Raising a lower bound with T1 and T2 operators, a few at a time: 6 electrons in 6 orbitals of methylenecyclobutane with its C1–C2 bond stretched to 2.90 Å

Methylenecyclobutane (C₅H₈, SMILES C=C1CCC1, with its heavy atoms numbered from the left), with its C1–C2 bond stretched from 1.32 to 2.90 Å. Its heavy atoms lie in the yz plane. Bond lengths in Å: C1–H7 1.08. We keep 6 electrons in 6 localized RHF/6-31G* orbitals, and freeze the other 32. Filled in the mean field: 1 = σ(C1–H7), 2 = sp(C2), 3 = px(C1). Empty: 4 = px(C2), 5 = pz(C1), 6 = σ*(C1–H7).

Let a_p and b_p remove an up and a down electron from orbital p, and E_pq = a_p†a_q + b_p†b_q. Then H = Σ h_pq E_pq + ½ Σ (pq|rs) (E_pq E_rs − δ_qr E_ps) is defined by these rounded integrals, with h_pq = h_qp and (pq|rs) = (qp|rs) = (rs|pq). Any others are set to zero. That can drop small repulsion integrals. With that and the rounding, this H is only a model of the active space. Energies are in millihartree.
h11 = −2661, h22 = −1917, h33 = −2134, h44 = −1484, h55 = −2241, h66 = −1731, h12 = −10, h15 = −5, h16 = −236, h25 = −122, h26 = −18, h34 = 41, h56 = −108
(11|11) = 687, (11|22) = 202, (11|33) = 475, (11|44) = 161, (11|55) = 482, (11|66) = 639, (22|22) = 616, (22|33) = 223, (22|44) = 525, (22|55) = 287, (22|66) = 196, (33|33) = 536, (33|44) = 177, (33|55) = 504, (33|66) = 452, (44|44) = 603, (44|55) = 223, (44|66) = 157, (55|55) = 609, (55|66) = 465, (66|66) = 648
(13|13) = 50, (15|15) = 48, (16|16) = 154, (24|24) = 71, (25|25) = 39, (34|34) = 3, (35|35) = 31, (36|36) = 27, (45|45) = 4, (56|56) = 31
(11|12) = −10, (11|15) = −27, (11|16) = 17, (11|25) = 55, (11|26) = 16, (11|34) = −24, (22|12) = 5, (22|15) = 22, (22|16) = 25, (22|25) = −86, (22|26) = −14, (22|34) = 18, (22|56) = 10, (33|16) = 100, (33|25) = 57, (33|26) = 5, (33|34) = −27, (33|56) = −11, (44|15) = 14, (44|16) = 16, (44|25) = −83, (44|26) = −12, (44|34) = 23, (44|56) = 7, (55|12) = 6, (55|15) = 18, (55|16) = 115, (55|25) = 65, (55|26) = 4, (55|34) = −21, (55|56) = −4, (66|12) = −10, (66|15) = −21, (66|16) = −20, (66|25) = 52, (66|26) = 17, (66|34) = −22
(12|15) = 9, (12|16) = 8, (12|56) = 5, (13|14) = −4, (13|23) = 4, (13|24) = 3, (13|35) = 9, (13|36) = 32, (13|46) = −3, (14|36) = −3, (15|16) = 15, (15|25) = 3, (15|26) = 3, (15|56) = 31, (16|25) = 16, (16|26) = −5, (16|34) = −7, (16|56) = −3, (23|24) = 6, (23|35) = 7, (24|45) = −16, (25|26) = 4, (25|34) = −9, (26|56) = 5, (35|36) = 6

E₀ is the lowest energy of this finite-basis H for 6 electrons with total spin 0. ⟨H⟩ is linear in the moments γ_pq = ⟨E_pq⟩ and Γ(pq|rs) = ⟨E_pq E_rs⟩ − δ_qr γ_ps, the spin-free one- and two-electron reduced density matrices (RDMs). As H is real, we can take the state to be real, with γ_pq = γ_qp and Γ(pq|rs) = Γ(rs|pq) = Γ(qp|sr). Minimizing ⟨H⟩ over all values of the moments that meet a chosen set of necessary conditions is a semidefinite program, and gives a lower bound (the variational 2-RDM method, or bootstrap).

Our operators are the excitations E_pq, the triplet excitations M_pq = √6 b_p†a_q, the singlet pairs S_pq = b_q a_p + b_p a_q, the triplet pairs T_pq = √6 a_q a_p, the hole pairs S† and T†, and c_p = √2 a_p and c†. The square roots only clear fractions. Averaging a state over all directions of its spin leaves γ and Γ unchanged, so we always do so, for trial states too. Then γ and Γ determine the averages of our operators' products, through ⟨a_p†a_q⟩ = γ_pq/2, ⟨a_p†b_r†b_s a_q⟩ = [2Γ(pq|rs) + Γ(ps|rq)]/6 and ⟨a_p†a_r†a_s a_q⟩ = [Γ(pq|rs) − Γ(ps|rq)]/6, and the same with a and b exchanged.

The N-representability conditions that we impose are:
- Sum rules, two for the number of electrons and one for the total spin: Σ γ_pp = 6, Σ_r Γ(pq|rr) = 5γ_pq and Σ_r Γ(pr|rq) = −γ_pq.
- The square O†O has ⟨O†O⟩ ≥ 0 for every real combination O of the operators in a chosen basis, so that their moment matrix ⟨A†B⟩ is positive semidefinite. It has a block for each type of operator, and the constant 1 counts as type E. Complete blocks give the P (S, T), Q (S†, T†) and G (E, M) conditions.

For a cubic operator O, the three-body terms cancel in the anticommutator {O†, O} = O†O + OO†, which we take as its square. So ⟨{O†, O}⟩ ≥ 0 is one more condition on the same moments (Erdahl). Cubic operators in the basis get blocks of their own, with entries ⟨{A†, B}⟩. The blocks Ec and Ma hold the products E_pq c_r (spin 1/2) and M_pq a_r (spin 3/2), and if complete they give the T2 condition. Sc and Ta hold S_pq c_r (spin 1/2) and T_pq a_r (spin 3/2), and give T1. Not all are independent, as S_pq c_r + S_qr c_p + S_rp c_q = 0. As in the T2′ condition, block Ec can also take linear operators L′ and L″, through ⟨(O + L′)†(O + L′) + (O + L″)(O + L″)†⟩ ≥ 0. We still write this as ⟨{O†, O}⟩, counting L′ and L″ among O's terms and marking them, as in c1′ and c1″.

This H is small enough to diagonalize, so we do that first. To make a trial state, we take the main kets of the exact lowest state, and optimize and round their amplitudes. This trial state, which we don't normalize, gives an upper bound. In its kets, pq creates the singlet pair a_p†b_q† + a_q†b_p†, and pp creates a_p†b_p†.
ψ = 500|11 25 34⟩ + 364|11 22 34⟩ + 275|11 22 33⟩ + 234|11 24 35⟩ + 101|11 26 34⟩ − 81|11 22 55⟩ + 81|11 25 33⟩ − 59|11 34 55⟩ + 46|11 24 36⟩ − 44|25 34 66⟩ + 41|12 34 55⟩ − 31|22 34 66⟩ + 26|11 44 55⟩ − 25|15 22 34⟩ + 24|12 34 56⟩ − 24|22 33 66⟩ − 23|11 22 44⟩ − 22|11 33 44⟩ − 21|13 25 46⟩ − 21|24 35 66⟩ − 20|11 33 55⟩ + 19|13 24 55⟩ − 18|11 22 56⟩ − 18|13 22 46⟩ + 17|11 26 33⟩ − 13|11 25 44⟩ − 10|11 34 56⟩ − 8|16 25 34⟩ − 7|15 22 33⟩ + 7|22 55 66⟩ − 7|25 33 66⟩ − 6|11 22 66⟩ + 6|12 33 56⟩ − 6|22 33 55⟩ + 5|12 33 55⟩ − 5|12 34 66⟩ − 5|22 34 55⟩ + 5|34 55 66⟩ − 4|11 33 56⟩ − 4|11 34 66⟩ + 4|11 44 56⟩ − 4|13 22 45⟩ + 4|13 46 55⟩ − 4|16 24 35⟩ − 4|22 33 56⟩ − 3|16 22 34⟩ + 3|26 34 55⟩ − 2|12 44 56⟩ + 2|22 35 46⟩
Its energy is U ≈ −8171.573. The orbitals hold 1.97, 1.29, 1.07, 0.92, 0.70 and 0.05 electrons. By the gap we mean U minus the lower bound, and by a gain or loss a rise or fall of the lower bound. We also use E₀ to judge our progress and decide when to stop.

We start with every linear and quadratic operator in the basis. The bound is then −8183.62.

At each step we look for single operators or small groups that would rule out the current minimizer, and shortlist them, mainly by cheap estimates that use ψ. We try each candidate by solving again, and keep the one that raises the bound most per operator. Those that we show or work through are picked afterwards: the winner, and a sample that favours large gains and violations. Choices are made before rounding, and ties or very near ties are broken arbitrarily. Gains, losses and computed bounds follow from the rounded gaps, so a very small gain or loss shows as zero. Moments, matrix entries, weights and other diagnostics are each rounded from unrounded values, so they can disagree in the last digits, or show as zero when small. Numbers are computed in floating point unless they are called proved. Proved bounds are rounded outwards, and the windows between them come from the printed numbers. By the minimizer we mean the optimal moments, taken near their analytic centre if they aren't unique.

The dual solution is a certificate: it writes ⟨H⟩ as the bound plus nonnegative terms, such as weighted squares. A term's slack is its value in ψ, so the slacks add up to the gap and show where the bound, or ψ, falls short. In a tight certificate, an operator's square can therefore have a large weight only if the operator nearly annihilates ψ. A certificate's split into squares isn't unique, so squares that we quote in different places can come from different splits.

Step 1. The gap is 12.05. We try 12 candidates, and show 5.
Slack in each block or other part of the certificate, leaving out any that rounds to zero: E 4.8, M 2.6, S 0.9, S† 1.7, T 1.2, T† 0.9.
Terms with most slack, taking at most one from each block: the square of M66 − 0.47 M34 − 0.31 M52 + 0.27 M55 + … with weight 17 has 1.3; the square of T16 − 0.24 T34 − 0.2 T15 − 0.11 T56 + … with weight 48 has 1.2; the square of E53 + E24 + 0.81 E23 + 0.72 E13 + … with weight 5.5 has 1.0.
The off-diagonal moments that lower the minimizer's energy most, relative to ψ, are Γ(11|34) = 0.65 (0.50 in ψ; coefficient −48 in ⟨H⟩, counting every term with this moment), Γ(33|34) = 0.37 (0.29 in ψ; coefficient −54 in ⟨H⟩) and Γ(11|25) = 0.82 (0.86 in ψ; coefficient 110 in ⟨H⟩).
Gains from some candidates: M34a5 and M53a4 → 0.88; M53a4 → 0.24; S25c6, S33c2 and S55c2 → 0.80; S33c4 → 0.04; S44c2 → 0.02.
A larger group can help where its members can't. So when progress is slow, we may also add many of a block's operators at once, and repeatedly drop those that the certificate needs least. Of the groups along the way that are small enough for one step (never over 14) and keep over 15% of the gain that the pruning starts with, we take the one that gains most per operator. Blocks that are hardly violated or lack fewer than four operators are left out. A dash means that the operators added gain too little to be worth pruning, or that pruning left no such group. In blocks Ec, Ma and Sc the pruning starts from only 64 of the missing operators.
block | lowest eigenvalue if complete | missing operators | gain from all | group left by pruning | its gain | per operator
Ec | −0.27 | 228 | 11.30 | E22c2, E22c5, E32c3, E33c5, E35c3, E42c4, E43c5, E44c2, E44c5, c2′, c5′, c2″, c5″ | 2.73 | 0.21
Ma | −0.33 | 90 | 6.91 | M34a5, M53a4 | 0.88 | 0.44
Sc | −0.41 | 90 | 8.90 | S22c4, S24c3, S24c5, S33c2, S33c4, S44c2, S44c3, S44c5, S45c2, S55c3, S55c4 | 2.41 | 0.22
Ta | −0.038 | 20 | 0.97 | – | – | –
We keep M34a5 and M53a4.

Step 2. The gap is 11.17. We try 48 candidates, and show 6.
Gains from some candidates: M43a5 → 0.02; M44a5 → 0.06; M52a5 → 0.16; S24c3, S44c2 and S44c5 → 0.46; S34c2 and S44c2 → 0.30; T13a5, T13a6 and T35a6 → 0.24.
We again add many operators at once and prune them. In blocks Ec, Ma and Sc the pruning starts from only 64 of the missing operators.
block | lowest eigenvalue if complete | missing operators | gain from all | group left by pruning | its gain | per operator
Ec | −0.19 | 228 | 10.42 | E11c2, E22c2, E22c6, E32c3, E35c3, E42c4, E44c2, E44c5, E45c3, E55c5, c2″ | 2.02 | 0.18
Ma | −0.20 | 88 | 6.03 | M21a2, M22a5, M32a4, M33a6, M41a4, M42a4, M44a5, M44a6, M55a6 | 1.36 | 0.15
Sc | −0.24 | 90 | 8.02 | S22c5, S24c3, S33c2, S33c5, S34c2, S44c2, S44c5 | 1.21 | 0.17
Ta | −0.029 | 20 | 0.88 | T13a5, T13a6, T15a6, T23a5, T35a6 | 0.56 | 0.11
We keep E11c2, E22c2, E22c6, E32c3, E35c3, E42c4, E44c2, E44c5, E45c3, E55c5 and c2″.

If a square averages to −v at the minimizer, forcing it up to zero should raise the bound by about kv²/2, where k is its stiffness. A new operator often gains more than that, since it allows other squares too. One extra solve gives the stiffness of every square: 1/k = gᵀ(∇²Φ)⁻¹g, where g is the gradient of that average with respect to the independent moments, and Φ = −μ Σ log det is the interior-point solver's barrier, summed over the blocks and scalar inequalities, at the central path's point with μ = gap/200.

Step 3. The gap is 9.15. We try 29 candidates, and show 7.
The minimizer has Γ(35|35) = −0.09 (−0.04 in ψ; coefficient 31 in ⟨H⟩) and Γ(35|53) = −0.57 (−0.67 in ψ; coefficient 31 in ⟨H⟩). For A = M53a4, B = M34a5 and C = M32a3,
⟨{A†, A}⟩ = 3γ55 + Γ(33|44) − 2Γ(33|55) − Γ(34|43) − Γ(35|53) − 2Γ(44|55) − Γ(45|54) = 0.085
⟨{A†, B}⟩ = 3Γ(35|35) = −0.278, ⟨{B†, B}⟩ = 3γ33 − 2Γ(33|44) − 2Γ(33|55) − Γ(34|43) − Γ(35|53) + Γ(44|55) − Γ(45|54) = 0.91
⟨{A†, C}⟩ = Γ(23|54) + 2Γ(24|53) = −0.06, ⟨{B†, C}⟩ = Γ(24|35) − Γ(25|34) = −0.51, ⟨{C†, C}⟩ = 3γ33 − Γ(22|33) − 2Γ(23|32) − 3Γ(33|33) = 1.41
So O = A + 0.4B + 0.2C has ⟨{O†, O}⟩ = −0.041, against 0.094 in ψ.
Adding M32a3 would give the enlarged matrix the lowest eigenvalue −0.036, whose eigenvector's square has stiffness 93, which suggests a gain of 0.06. It gains 0.08.
Other candidates:
add | lowest eigenvector of the enlarged matrix | eigenvalue −v | eigenvector's square in ψ | k | kv²/2 | gain
E26c2 | 0.7 c2″ − 0.5 E44c2 − 0.3 E42c4 + 0.07 E26c2 + … | −0.0045 | 0.0081 | 43000 | 0.44 | 0.43
E54c3 | 0.7 c2″ − 0.5 E44c2 − 0.3 E42c4 − 0.04 E54c3 + … | −0.0036 | 0.016 | 13000 | 0.08 | 0.17
E56c2 | 0.7 c2″ − 0.5 E44c2 − 0.3 E42c4 − 0.05 E56c2 + … | −0.0014 | 0.011 | 110000 | 0.11 | 0.14
M42a4 | 0.9 M53a4 + 0.4 M34a5 − 0.2 M42a4 | −0.083 | 0.13 | 34 | 0.12 | 0.13
M52a5 | 0.8 M53a4 + 0.4 M34a5 + 0.4 M52a5 | −0.11 | 0.10 | 26 | 0.16 | 0.16
T15a6 | T15a6 | −0.0045 | 0.0063 | 1200 | 0.01 | 0.01
We keep E26c2, which takes two electrons from sp(C2) and σ*(C1–H7) and puts one into sp(C2). The new certificate has E26c2 in the square of c2″ − 0.66 E44c2 − 0.45 E42c4 − 0.3 E22c2 + 0.08 E26c2 + …, with weight 64, and its cross terms with E26c2 supply −16 of the coefficient −28 of Γ(22|26) in ⟨H⟩.

Step 4. The gap is 8.72. We try 48 candidates, and show 6.
Terms with most slack: the square of c2″ − 0.66 E44c2 − 0.45 E42c4 − 0.35 E55c5 + … with weight 64 has 1.0; the square of E16 − 0.75 E44 − 0.74 E22 + 1.94 + … with weight 81 has 0.8; the square of M16 + 0.28 M66 − 0.23 M33 − 0.21 M26 + … with weight 37 has 0.7.
Off the diagonal, the energy is lowered most by Γ(11|34) = 0.60 (0.50 in ψ; coefficient −48 in ⟨H⟩), Γ(16|16) = −0.197 (−0.166 in ψ; coefficient 154 in ⟨H⟩) and Γ(11|25) = 0.82 (0.86 in ψ; coefficient 110 in ⟨H⟩).
The minimizer has Γ(33|44) = 0.78 (0.92 in ψ) and Γ(23|54) = −0.05 (0.13 in ψ; coefficient 0 in ⟨H⟩). For A = S33c4, B = S55c3 and C = S25c3,
⟨{A†, A}⟩ = 8 − 8γ33 − 4γ44 + 4Γ(33|33) + 4Γ(33|44) = 0.09
⟨{A†, B}⟩ = −4Γ(35|45) = 0.37, ⟨{B†, B}⟩ = 8 − 4γ33 − 8γ55 + 4Γ(33|55) + 4Γ(55|55) = 1.00
⟨{A†, C}⟩ = −2Γ(23|54) − 2Γ(24|53) = 0.10, ⟨{B†, C}⟩ = −4γ25 + 2Γ(25|33) + 4Γ(25|55) = −1.04, ⟨{C†, C}⟩ = 4 − 2γ22 − 2γ33 − 2γ55 + Γ(22|33) + 2Γ(22|55) + 2Γ(25|52) + Γ(33|55) = 1.89
So O = A − 0.6B − 0.4C has ⟨{O†, O}⟩ = −0.27, against 0.21 in ψ.
Adding S25c3, S33c4 and S55c3 would give eigenvalue −0.18 and stiffness 7.6, so we expect 0.12. They gain 0.11, though none of them helps alone.
Other candidates:
add | eigenvector | −v | in ψ | k | kv²/2 | gain
E23c3 | 0.6 c2″ + 0.5 E23c3 − 0.4 E44c2 − 0.3 E42c4 + … | −0.012 | 0.014 | 1000 | 0.07 | 0.19
M32a4, M42a3, M42a4 | 0.7 M53a4 + 0.4 M34a5 + 0.3 M32a4 − 0.3 M42a4 + … | −0.16 | 0.13 | 20 | 0.26 | 0.23
M42a4 | 0.9 M53a4 + 0.5 M34a5 − 0.2 M42a4 | −0.079 | 0.12 | 33 | 0.10 | 0.10
M52a5 | 0.8 M53a4 + 0.5 M34a5 + 0.4 M52a5 | −0.11 | 0.10 | 26 | 0.16 | 0.13
S23c5, S33c4, S55c3 | 0.8 S33c4 − 0.5 S55c3 + 0.3 S23c5 | −0.17 | 0.11 | 8.0 | 0.12 | 0.11
We keep E23c3, which takes two electrons from px(C1) and puts one into sp(C2). The new certificate has E23c3 in the square of c2″ − 0.66 E44c2 − 0.45 E42c4 + 0.1 E23c3 + …, with weight 62.

Step 5. The gap is 8.53. We try 48 candidates, and show 7.
The minimizer has Γ(33|44) = 0.79 (0.92 in ψ) and Γ(23|54) = −0.09 (0.13 in ψ; coefficient 0 in ⟨H⟩). For A = S33c4, B = S55c3 and C = S25c3,
⟨{A†, A}⟩ = 8 − 8γ33 − 4γ44 + 4Γ(33|33) + 4Γ(33|44) = 0.05
⟨{A†, B}⟩ = −4Γ(35|45) = 0.27, ⟨{B†, B}⟩ = 8 − 4γ33 − 8γ55 + 4Γ(33|55) + 4Γ(55|55) = 0.98
⟨{A†, C}⟩ = −2Γ(23|54) − 2Γ(24|53) = 0.18, ⟨{B†, C}⟩ = −4γ25 + 2Γ(25|33) + 4Γ(25|55) = −1.04, ⟨{C†, C}⟩ = 4 − 2γ22 − 2γ33 − 2γ55 + Γ(22|33) + 2Γ(22|55) + 2Γ(25|52) + Γ(33|55) = 1.95
So O = A − 0.6B − 0.4C has ⟨{O†, O}⟩ = −0.25, against 0.21 in ψ.
Adding S25c3, S33c4 and S55c3 would give eigenvalue −0.16 and stiffness 7.2, so we expect 0.09. They gain 0.11, though none of them helps alone.
Other candidates:
add | eigenvector | −v | in ψ | k | kv²/2 | gain
E54c3 | 0.7 c2″ − 0.4 E44c2 − 0.3 E42c4 − 0.05 E54c3 + … | −0.0038 | 0.013 | 11000 | 0.08 | 0.17
E61c5 | 0.7 c2″ − 0.5 E44c2 − 0.3 E42c4 + 0.03 E61c5 + … | −0.0010 | 0.0076 | 160000 | 0.08 | 0.12
M32a4 | 0.8 M53a4 − 0.5 M32a4 + 0.2 M34a5 | −0.023 | 0.035 | 39 | 0.01 | 0.02
M42a4 | 0.9 M53a4 + 0.4 M34a5 − 0.2 M42a4 | −0.073 | 0.13 | 27 | 0.07 | 0.08
M52a5 | 0.8 M53a4 + 0.4 M52a5 + 0.4 M34a5 | −0.092 | 0.10 | 25 | 0.11 | 0.10
S23c5, S33c4, S55c3 | 0.8 S33c4 − 0.5 S55c3 + 0.3 S23c5 | −0.17 | 0.13 | 7.2 | 0.10 | 0.11
We keep E54c3, which takes two electrons from px(C1) and px(C2) and puts one into pz(C1).

Step 6. The gap is 8.36. We try 48 candidates, and show 8.
The minimizer has γ34 = 0.30 (0.25 in ψ; coefficient 82 in ⟨H⟩) and Γ(35|53) = −0.59 (−0.67 in ψ; coefficient 31 in ⟨H⟩). For A = M34a5, B = M53a4, C = M44a5 and D = M42a4,
⟨{A†, A}⟩ = 3γ33 − 2Γ(33|44) − 2Γ(33|55) − Γ(34|43) − Γ(35|53) + Γ(44|55) − Γ(45|54) = 0.753
⟨{A†, B}⟩ = 3Γ(35|35) = −0.151, ⟨{B†, B}⟩ = 3γ55 + Γ(33|44) − 2Γ(33|55) − Γ(34|43) − Γ(35|53) − 2Γ(44|55) − Γ(45|54) = 0.03
⟨{A†, C}⟩ = 3γ34 − 3Γ(34|44) − 2Γ(34|55) − Γ(35|54) = 0.922, ⟨{B†, C}⟩ = 3Γ(35|45) = −0.137, ⟨{C†, C}⟩ = 3γ44 − 3Γ(44|44) − Γ(44|55) − 2Γ(45|54) = 1.44
⟨{A†, D}⟩ = Γ(24|35) + 2Γ(25|34) = 1.03, ⟨{B†, D}⟩ = −2Γ(23|54) − Γ(24|53) = −0.05, ⟨{C†, D}⟩ = 2Γ(24|45) + Γ(25|44) = 0.46, ⟨{D†, D}⟩ = 3γ44 − Γ(22|44) − 2Γ(24|42) − 3Γ(44|44) = 3.16
So O = A + 0.9B − 0.5C − 0.2D has ⟨{O†, O}⟩ = −0.11, against 0.19 in ψ.
Adding M42a4 and M44a5 would give eigenvalue −0.054 and stiffness 27, so we expect 0.04. They gain 0.02, and separately they gain 0.00 and 0.00.
Other candidates:
add | eigenvector | −v | in ψ | k | kv²/2 | gain
E24c4 | 0.7 c2″ − 0.4 E44c2 − 0.3 E42c4 − 0.2 E24c4 + … | −0.0045 | 0.011 | 7300 | 0.07 | 0.22
E34c2 | 0.7 c2″ − 0.5 E44c2 − 0.3 E42c4 − 0.022 E34c2 + … | −0.00084 | 0.0075 | 130000 | 0.05 | 0.07
E44c6 | 0.7 c2″ − 0.5 E44c2 − 0.3 E42c4 + 0.03 E44c6 + … | −0.00053 | 0.0081 | 140000 | 0.02 | 0.04
E61c5 | 0.7 c2″ − 0.5 E44c2 − 0.3 E42c4 + 0.03 E61c5 + … | −0.0010 | 0.0080 | 160000 | 0.08 | 0.12
M42a4, M43a5, M44a5 | 0.7 M34a5 + 0.6 M53a4 − 0.3 M44a5 + 0.3 M43a5 + … | −0.062 | 0.091 | 31 | 0.06 | 0.04
S24c3, S33c2 | 0.9 S24c3 + 0.5 S33c2 | −0.062 | 0.016 | 34 | 0.07 | 0.05
T23a4, T34a5, T34a6 | 0.8 T23a4 + 0.6 T34a5 + 0.1 T34a6 | −0.018 | 0.0072 | 760 | 0.12 | 0.15
We keep E24c4, which takes two electrons from px(C2) and puts one into sp(C2). The new certificate has E24c4 in the square of c2″ − 0.63 E44c2 − 0.44 E42c4 − 0.1 E24c4 + …, with weight 66.

Step 7. The gap is 8.14. We try 48 candidates, and show 5.
Slack by part: E 3.7, M 1.5, S 0.6, S† 0.7, T 0.5, T† 0.1, Ec 1.0.
Gains from some candidates: E16c1 → 0.06; E61c5 → 0.13; M22a5, M32a4 and M44a5 → 0.04; S24c3 and S33c2 → 0.05; S24c3, S33c2 and S34c2 → 0.05.
We again add many operators at once and prune them. In blocks Ec, Ma and Sc the pruning starts from only 64 of the missing operators.
block | lowest eigenvalue if complete | missing operators | gain from all | group left by pruning | its gain | per operator
Ec | −0.091 | 213 | 7.39 | E15c1, E34c2, E35c4, E51c5 | 0.37 | 0.093
Ma | −0.12 | 88 | 3.45 | – | – | –
Sc | −0.14 | 90 | 5.56 | S11c5, S11c6, S12c5, S12c6, S24c3, S33c2, S33c6, S55c6, S56c1, S66c5 | 0.74 | 0.074
Ta | −0.026 | 20 | 0.87 | T13a5, T13a6, T15a6, T23a5, T35a6 | 0.42 | 0.084
We keep E61c5, which takes two electrons from σ(C1–H7) and pz(C1) and puts one into σ*(C1–H7).

Step 8. The gap is 8.01. We try 48 candidates, and show 11.
The minimizer has Γ(22|33) = 1.50 (1.42 in ψ) and Γ(22|44) = 1.07 (1.14 in ψ). For A = M32a4, B = M34a5 and C = M44a5,
⟨{A†, A}⟩ = 3γ33 − 2Γ(22|33) + Γ(22|44) − Γ(23|32) − Γ(24|42) − 2Γ(33|44) − Γ(34|43) = 0.045
⟨{A†, B}⟩ = Γ(23|35) + Γ(24|45) + 2Γ(25|33) − Γ(25|44) = 0.127, ⟨{B†, B}⟩ = 3γ33 − 2Γ(33|44) − 2Γ(33|55) − Γ(34|43) − Γ(35|53) + Γ(44|55) − Γ(45|54) = 0.67
⟨{A†, C}⟩ = Γ(23|45) + 2Γ(25|43) = 0.029, ⟨{B†, C}⟩ = 3γ34 − 3Γ(34|44) − 2Γ(34|55) − Γ(35|54) = 0.88, ⟨{C†, C}⟩ = 3γ44 − 3Γ(44|44) − Γ(44|55) − 2Γ(45|54) = 1.47
So O = A − 0.6B + 0.3C has ⟨{O†, O}⟩ = −0.033, against 0.039 in ψ.
Adding M32a4 and M44a5 would give eigenvalue −0.034 and stiffness 36, so we expect 0.02. They gain 0.02, though neither helps alone.
Other candidates:
add | eigenvector | −v | in ψ | k | kv²/2 | gain
E36c3 | 0.7 c2″ − 0.4 E44c2 − 0.3 E42c4 − 0.03 E36c3 + … | −0.00073 | 0.0066 | 64000 | 0.02 | 0.04
E42c3 | 0.6 c2″ − 0.5 E42c4 − 0.4 E44c2 + 0.2 E42c3 + … | −0.0029 | 0.013 | 570 | <0.01 | 0.01
E46c4 | 0.7 c2″ − 0.4 E44c2 − 0.3 E42c4 + 0.04 E46c4 + … | −0.0017 | 0.0059 | 49000 | 0.07 | 0.12
M22a5, M22a6, M44a5 | 0.6 M34a5 − 0.5 M44a5 + 0.5 M22a5 + 0.3 M53a4 + … | −0.047 | 0.050 | 31 | 0.03 | 0.03
M22a5, M32a4, M44a5 | 0.6 M34a5 − 0.5 M44a5 − 0.4 M32a4 + 0.3 M22a5 + … | −0.057 | 0.054 | 26 | 0.04 | 0.03
S24c3, S33c2 | 0.9 S24c3 + 0.5 S33c2 | −0.058 | 0.013 | 31 | 0.05 | 0.05
S24c3, S33c2, S34c2 | 0.8 S24c3 + 0.5 S33c2 − 0.07 S34c2 | −0.065 | 0.017 | 21 | 0.04 | 0.05
T12a5, T12a6, T23a4 | 0.8 T23a4 + 0.6 T12a6 − 0.1 T12a5 | −0.013 | 0.0068 | 1500 | 0.13 | 0.13
T23a4, T34a5 | 0.9 T23a4 + 0.4 T34a5 | −0.011 | 0.0089 | 730 | 0.04 | 0.05
T23a4, T34a5, T34a6 | 0.8 T23a4 + 0.6 T34a5 + 0.1 T34a6 | −0.017 | 0.0072 | 750 | 0.11 | 0.13
We keep E46c4, which takes two electrons from px(C2) and σ*(C1–H7) and puts one into px(C2).

Step 9. The gap is 7.89. We try 48 candidates, and show 7.
Gains from some candidates: E11c5 → 0.07; E11c6 → 0.05; E15c1 → 0.11; E44c6 → 0.11; S24c3 and S33c2 → 0.06; S24c3, S33c2 and S34c2 → 0.06; T12a6 and T15a6 → 0.09.
We again add many operators at once and prune them. In blocks Ec, Ma and Sc the pruning starts from only 64 of the missing operators.
block | lowest eigenvalue if complete | missing operators | gain from all | group left by pruning | its gain | per operator
Ec | −0.10 | 211 | 7.14 | E11c6, E21c2, E25c2, E31c3, E33c5, E41c4, E45c4, E51c5, c1′, c5″, c6″ | 1.39 | 0.13
Ma | −0.13 | 88 | 3.32 | – | – | –
Sc | −0.15 | 90 | 5.42 | S11c5, S11c6, S12c5, S12c6, S24c3, S33c2, S33c6, S55c6, S56c1, S66c5 | 0.70 | 0.070
Ta | −0.029 | 20 | 0.95 | T13a5, T13a6, T15a6, T23a5, T34a5, T34a6, T35a6 | 0.62 | 0.089
We keep E11c6, E21c2, E25c2, E31c3, E33c5, E41c4, E45c4, E51c5, c1′, c5″ and c6″.

At step 3 we also tried adding many operators at once and pruning them, but got no better small group. With 30 operators added, the bound is −8178.07 and the gap is 6.50. We stop here to keep the program small.

To judge what completing one block would gain, we can add up kv²/2 over the negative eigenvectors that it would have at the last minimizer:
block | lowest eigenvalue | Σ kv²/2 | gain
Ec | −0.079 | 7.0 | 5.75
Ma | −0.11 | 1.5 | 2.53
Sc | −0.14 | 1.8 | 4.39
Ta | −0.020 | 0.57 | 0.45
Completing every cubic block would leave a gap of 0.714.

To see which of the first 8 choices still matter, we take each out of the final basis in turn:
operators | gain when added | loss if removed now
M34a5, M53a4 | 0.88 | 0.00
E11c2, E22c2, E22c6, E32c3, E35c3, E42c4, E44c2, E44c5, E45c3, E55c5, c2″ | 2.02 | 4.55
E26c2 | 0.43 | 0.60
E23c3 | 0.19 | 0.15
E54c3 | 0.17 | 0.27
E24c4 | 0.22 | 0.19
E61c5 | 0.13 | 0.23
E46c4 | 0.12 | 0.60

A cheaper search takes the candidate with the highest score per operator at each step, without trying the others. Let −v be the lowest eigenvalue that the candidate's block would have at the minimizer, and s the average in ψ of that eigenvector's square. To offset the factors √6, we divide the violations in blocks Ma and Ta by 1.5 before comparing them. From the same start, each score picks up to 13 operators, and stops sooner if it finds no candidate that fits. These are its picks, and the gap after each:
By the violation v: S23c5, S33c4 and S55c3 → 11.79; S55c4 → 11.60; S22c3 and S22c4 → 11.33; S45c2 → 11.03; S24c5 → 10.32; S44c3 → 10.09; S36c5 → 9.72; S44c2 and S44c5 → 9.45; S24c3 → 9.23.
By the relative violation v/(v + s): M53a4 → 11.81; M32a4 → 11.65; M34a5 → 11.16; M23a4 → 11.02; M32a3 → 10.91; M44a5 → 10.79; M22a5 → 10.58; M43a5 → 10.51; S24c5 and S55c4 → 10.35; S25c4 → 10.23; S23c5 → 10.12; S44c3 → 10.08.
By their product v²/(v + s): S33c4 and S55c3 → 11.82; S24c3, S44c2 and S44c5 → 11.13; S25c6, S33c2 and S55c2 → 10.59; S45c3 → 10.36; S23c4 → 9.81; S22c5 and S33c5 → 9.68; S16c2 → 9.49.
By the estimate kv²/2, capped at gap × v/(v + s): M34a5 and M53a4 → 11.17; S24c3, S33c2 and S44c2 → 10.82; S44c5 → 10.63; S34c2 → 10.41; S45c3 → 10.08; M52a5 → 9.89; T13a5, T13a6, T23a5 and T35a6 → 9.49.
The search above, which also added many operators at once and pruned them, left 9.15 after 13 operators.

The sum-of-squares certificate for the conditions that we chose, rounded to rational numbers and verified in exact arithmetic, proves E₀ ≥ −8178.08. These are some of its main squares:
weight | operator | slack
342 | E44 + 0.96 E22 + 0.35 E55 − 2.58 + … | 0.3
110 | M16 − 0.18 M33 − 0.15 M56 − 0.14 M55 + … | 0.3
60 | E33 + 0.96 E55 + 0.53 E15 − 1.94 + … | 0.3
20 | M66 + 0.41 M55 + 0.38 M44 + 0.3 M33 + … | 0.5
75 | c2″ − 0.6 E44c2 + 0.46 c5″ − 0.41 E42c4 + … | 0.6
52 | c6″ − 0.82 c1′ − 0.44 E11c6 − 0.43 E31c3 + … | 1.0
Since M16 puts an electron into the nearly full σ(C1–H7), it nearly annihilates ψ, and its square averages to only 0.056 there.
To see why M44 and M33 go together, note that M44|11 25 34⟩ = −M33|11 25 34⟩. So this ket of ψ is annihilated by M44 + M33. Its square averages to 1.2 in ψ, against 2.7 for M44 alone.

With the trial state, we have proved −8178.08 ≤ E₀ ≤ −8171.57, a window of 6.51. Our earlier diagonalization gave E₀ ≈ −8171.80, so the lower bound is off by 6.28 and the upper by 0.23.